Weighted Anderson clusters for the spin-1 Heisenberg cross-coupled ladder

Each cell n ∈ ℤ has spins aₙ and bₙ of length 1 (ħ = 1), and

H = Σₙ [aₙ·aₙ₊₁ + bₙ·bₙ₊₁ + 0.25 aₙ·bₙ + 0.5 (aₙ·bₙ₊₁ + bₙ·aₙ₊₁)].

Bound the ground-state energy per cell, e, by sharing each coupling among its copies in a finite cluster, equally and then optimally.

Gaps come from the printed, rounded bounds.

If the translates of K add up to H, then e is at least K's lowest level. All bounds are verified and rounded outwards. On the consecutive sites a₁, b₁, a₂, b₂ (written a₁…b₂), equal shares give

K = a₁·a₂ + b₁·b₂ + (1/8) (a₁·b₁ + a₂·b₂) + (1/2) (a₁·b₂ + b₁·a₂).

For total spin 0, with a₁ + b₁ of length 0, 1 or 2, the matrix is [[−1/2, −2√3/3, 0], [−2√3/3, −7/4, −√15/6], [0, −√15/6, −17/4]]. The sectors of K begin at −4.4282 for total spin 0 (3 multiplets), −3.619 for 1 (6), −2.066 for 2 (6), 0.25 for 3 (3) and 3.25 for 4 (1). The lowest is a root of 32λ³ + 208λ² + 278λ − 69. So e ≥ −4.429.

On a₁…b₃, equal shares give

K = (1/2) (a₁·a₂ + a₂·a₃ + b₁·b₂ + b₂·b₃) + (1/12) (a₁·b₁ + a₂·b₂ + a₃·b₃) + (1/4) (a₁·b₂ + a₂·b₃ + b₁·a₂ + b₂·a₃).

The lowest sectors of K begin at −2.674 for total spin 0 (15 multiplets), −3.111 for 1 (36), −3.586 for 2 (40) and −2.427 for 3 (29). So e ≥ −3.586.

The lowest multiplet has ⟨a₁·b₁⟩ = 0.953, ⟨a₂·b₂⟩ = 0.907 and ⟨a₃·b₃⟩ = 0.953. To first order, moving part of a positive coupling to a copy with a higher mean raises the level. Optimizing and rounding gives

K = 0.5 a₁·a₂ + 0.5 a₂·a₃ + 0.5 b₁·b₂ + 0.5 b₂·b₃ + 0.34 a₁·b₁ − 0.43 a₂·b₂ + 0.34 a₃·b₃ + 0.25 a₁·b₂ + 0.25 a₂·b₃ + 0.25 b₁·a₂ + 0.25 b₂·a₃.

The lowest sectors of K begin at −3.529 for total spin 0, −3.5692 for 1, −3.568 for 2 and −2.416 for 3. So e ≥ −3.570. This cluster's −3.568 in the table below uses the shares before rounding.

Matrix-product states of bond dimension χ give e ≤ −3.014 (χ = 2), −3.311 (χ = 4), −3.361 (χ = 8), −3.378 (χ = 16), −3.383 (χ = 32) and −3.384 (χ = 48). For 7 of the 11 clusters tried, picked by their results, the table has the lower bound with equal shares, that level's total spin, and the bound with optimized shares. A gap is the distance to −3.384 as a fraction of |e| ≈ 3.384.

cluster | spins | states | equal shares | total spin | gap | optimized | gap | time
a₁…b₂ | 4 | 81 | −4.429 | 0 | 31% | −4.429 | 31% | 0.02 s
a₁…a₃ | 5 | 243 | −3.949 | 1 | 17% | −3.935 | 16% | 0.04 s
a₁…b₃ | 6 | 729 | −3.586 | 2 | 6.0% | −3.568 | 5.4% | 0.06 s
a₁…a₄ | 7 | 2187 | −3.647 | 1 | 7.8% | −3.568 | 5.4% | 0.5 s
a₁…b₄ | 8 | 6561 | −3.642 | 0 | 7.6% | −3.568 | 5.4% | 1 s
b₁…a₅ | 8 | 6561 | −3.724 | 0 | 10% | −3.568 | 5.4% | 2 s
a₁…a₅ | 9 | 19683 | −3.585 | 1 | 5.9% | −3.517 | 3.9% | 2 s

So −3.517 ≤ e ≤ −3.384. The lower bound comes from the row a₁…a₅, whose shares are listed below. Optimized, a₁…b₃ already beats the −3.585 of nine spins with equal shares. On a₁…a₄ optimizing gains 0.079. With the rest kept equal, reweighting aₙ·aₙ₊₁ and bₙ·bₙ₊₁ alone recovers 35% of the unrounded gain; aₙ·bₙ alone, 6%; aₙ·bₙ₊₁ and bₙ·aₙ₊₁ alone, 45% (separate gains need not add up).

On a₁…a₅, the rounded shares below, listed from left to right, prove e ≥ −3.517. At the optimum, some state of the lowest level gives all copies of a term one mean. The means are uncertified.

term | copies' means at equal shares | new shares | common mean at the optimum | trial state
aₙ·aₙ₊₁ | −1.45, −1.23, −1.28, −1.54 | 0.18, 0.35, 0.31, 0.16 | −1.336 | −1.294
bₙ·bₙ₊₁ | −1.50, −1.21, −1.45 | 0.31, 0.48, 0.21 | −1.345 | −1.295
aₙ·bₙ | 0.94, 0.92, 0.94, 0.92 | 0.15, −0.28, 0.42, −0.04 | 0.944 | 0.944
aₙ·bₙ₊₁ | −1.07, −1.02, −1.16 | 0.14, 0.22, 0.14 | −1.096 | −1.031
bₙ·aₙ₊₁ | −1.06, −0.95, −0.94, −1.14 | 0.03, 0.26, 0.22, −0.01 | −1.047 | −1.031

Periodic rings have the uncertified energies per cell −3.5673 for 4 cells (below [−3.517, −3.384]) and −2.9885 for 5 (above).

With coupling J on aₙ·bₙ₊₁ and bₙ·aₙ₊₁, the cluster a₁…b₃ has these rounded best shares. The upper bounds use χ ≤ 16.

J | equal-share bound | shares of aₙ·aₙ₊₁ | bₙ·bₙ₊₁ | aₙ·bₙ | aₙ·bₙ₊₁ | bₙ·aₙ₊₁ | e ≥ | e ≤
0.25 | −3.131 | 0.5, 0.5 | 0.5, 0.5 | 0.18, −0.11, 0.18 | 0.125, 0.125 | 0.125, 0.125 | −3.102 | −2.912
0.75 | −4.143 | 0.5, 0.5 | 0.5, 0.5 | 0.43, −0.61, 0.43 | 0.375, 0.375 | 0.37, 0.38 | −4.139 | −3.922
1 | −4.75 | 0.5, 0.5 | 0.5, 0.5 | 1/12, 1/12, 1/12 | 0.5, 0.5 | 0.5, 0.5 | −4.75 | −4.504
1.5 | −6.048 | 0.5, 0.5 | 0.5, 0.5 | 0.6, −0.95, 0.6 | 0.75, 0.75 | 0.75, 0.75 | −6.037 | −5.726